The order of the levels of the logarithmic potential for charmonium

In the continuum in three dimensions, H = −0.625∇² + V(r), in GeV and GeV⁻¹, for two quarks of mass 1.6, with V(r) = 0.75 ln r. A level's label starts with its number of radial nodes plus one. In what order do the lowest levels come, and how short a proof does each step have?

Bounds are rounded outwards (lower ones down, upper ones up), and each staircase's heights away from the curve that it bounds, sometimes with an extra margin. Gaps between levels come from the printed numbers.

At a fixed energy ε, w = √r times the radial function obeys w″ = Qw in the variable ln r, with Q = (ℓ + ½)² + 1.6r²(V − ε). By Sturm's theorem its zeros count the sector's levels below ε, and raising Q can only remove zeros. So a staircase above Q can prove that one level is below ε, and a staircase below Q that the next is above. The table lists consecutive levels from a validated integration, with the running number of states, not counting spin. It then gives the uncertified kinetic energy, the gap to the next level, between the middles of their intervals and relative to the lower one's kinetic energy, a separating ε, and the fewest steps found for the two staircases, with at most 60 each and round radii.

level | E between | states | ⟨T⟩ | gap | ε | steps
1s | 0.7148 and 0.7149 | 1 | 0.375 | 119% | 1 | 5 + 3
1p | 1.1624 and 1.1625 | 4 | 0.375 | 41% | 1.24 | 10 + 14
2s | 1.3172 and 1.3173 | 5 | 0.375 | 33% | 1.4 | 16 + 8
1d | 1.4416 and 1.4417 | 10 | 0.375 | 28% | 1.49 | 11 + 14
2p | 1.5448 and 1.5449 | 13 | 0.375 | 27% | 1.61 | 15 + 7
1f | 1.64473 and 1.64474 | 20 | 0.375 | 1.1% | – | none found
3s | 1.64884 and 1.64885 | 21 | 0.375 | 20% | 1.69 | 34 + 19
2d | 1.7222 and 1.7223 | 26 | 0.375 | 21% | 1.76 | 19 + 24
3p | 1.7998 and 1.7999 | 29 | 0.375 | – | – | –

Two of these pairs of staircases are written out below. On a step of height ±k², let a be k times its length in ln r. Then y = w′/w becomes k(y + k tanh a)/(k + y tanh a) for +k², and k(y − k tan a)/(k + y tan a) for −k². A finite first step starts w at y = k, and the last step adds a zero if it's entered with y < −k. A wall is an infinitely high step, which starts w at zero or ends the count. Each row gives the radius where a step ends, its height (proved in interval arithmetic), a, the new y and the zeros so far. The proof itself uses unrounded a and y.

For 1p < 1.24, Q = 2.25 − 1.984r² + 1.2r² ln r, and a staircase above Q must give at least one zero:
r | height | a | y | zeros
0.86 | 2.26 | – | 1.503 | 0
1.3 | 0.65 | 0.3331 | 1.102 | 0
1.65 | −0.57 | 0.1800 | 0.7622 | 0
2.05 | −1.51 | 0.2667 | 0.3647 | 0
2.5 | −2.46 | 0.3113 | −0.1302 | 0
3.8 | −3.26 | 0.7560 | −1.966 | 0
4.6 | −0.98 | 0.1891 | −3.478 | 0
5.7 | 5.65 | 0.5096 | −7.552 | 0
8.3 | 40.52 | 2.392 | 7.749 | 1
∞ | wall | – | – | 1

For 2s > 1.24, Q = 0.25 − 1.984r² + 1.2r² ln r, and a staircase below Q must give at most one zero:
r | height | a | y | zeros
0.14 | 0.16 | – | 0.4000 | 0
0.27 | −0.01 | 0.06568 | 0.3115 | 0
0.39 | −0.23 | 0.1764 | 0.2026 | 0
0.51 | −0.48 | 0.1859 | 0.06853 | 0
0.65 | −0.81 | 0.2183 | −0.1289 | 0
0.81 | −1.22 | 0.2431 | −0.4148 | 0
1 | −1.74 | 0.2780 | −0.8693 | 0
1.25 | −2.44 | 0.3486 | −1.801 | 0
1.6 | −3.39 | 0.4545 | −5.174 | 0
4.3 | −5.78 | 2.377 | −0.9353 | 1
4.9 | −4.08 | 0.2638 | −1.693 | 1
5.7 | −1.6 | 0.1913 | −2.615 | 1
6.9 | 3.64 | 0.3645 | −3.739 | 1
∞ | 16.14 | – | k ≈ 4.017 | 1

For 2s < 1.4, Q = 0.25 − 2.24r² + 1.2r² ln r, and a staircase above Q must give at least two zeros:
r | height | a | y | zeros
0.295 | 0.26 | – | 0.5099 | 0
0.46 | −0.07 | 0.1175 | 0.3899 | 0
0.61 | −0.42 | 0.1829 | 0.2430 | 0
0.78 | −0.8 | 0.2199 | 0.04063 | 0
0.97 | −1.29 | 0.2476 | −0.2443 | 0
1.2 | −1.89 | 0.2925 | −0.6955 | 0
1.45 | −2.66 | 0.3086 | −1.407 | 0
2.65 | −3.52 | 1.131 | 9.073 | 1
3.2 | −7.26 | 0.5081 | 2.634 | 1
4.6 | −8.39 | 1.051 | −0.9384 | 1
5.1 | −7.16 | 0.2761 | −1.884 | 1
5.7 | −4.67 | 0.2404 | −3.069 | 1
6.5 | 0.52 | 0.09471 | −5.018 | 1
7.5 | 10.26 | 0.4584 | −11.10 | 1
9.9 | 50.34 | 1.970 | 8.472 | 2
∞ | wall | – | – | 2

For 1d > 1.4, Q = 6.25 − 2.24r² + 1.2r² ln r, and a staircase below Q must give no zeros:
r | height | a | y | zeros
1.55 | 2.13 | – | 1.459 | 0
2.05 | 0.45 | 0.1876 | 1.129 | 0
2.5 | −0.88 | 0.1862 | 0.7761 | 0
3 | −2.05 | 0.2610 | 0.3438 | 0
5.4 | −2.99 | 1.016 | −1.854 | 0
6.5 | −0.06 | 0.04541 | −2.842 | 0
8.1 | 6.51 | 0.5615 | −3.564 | 0
∞ | 23.98 | – | k ≈ 4.897 | 0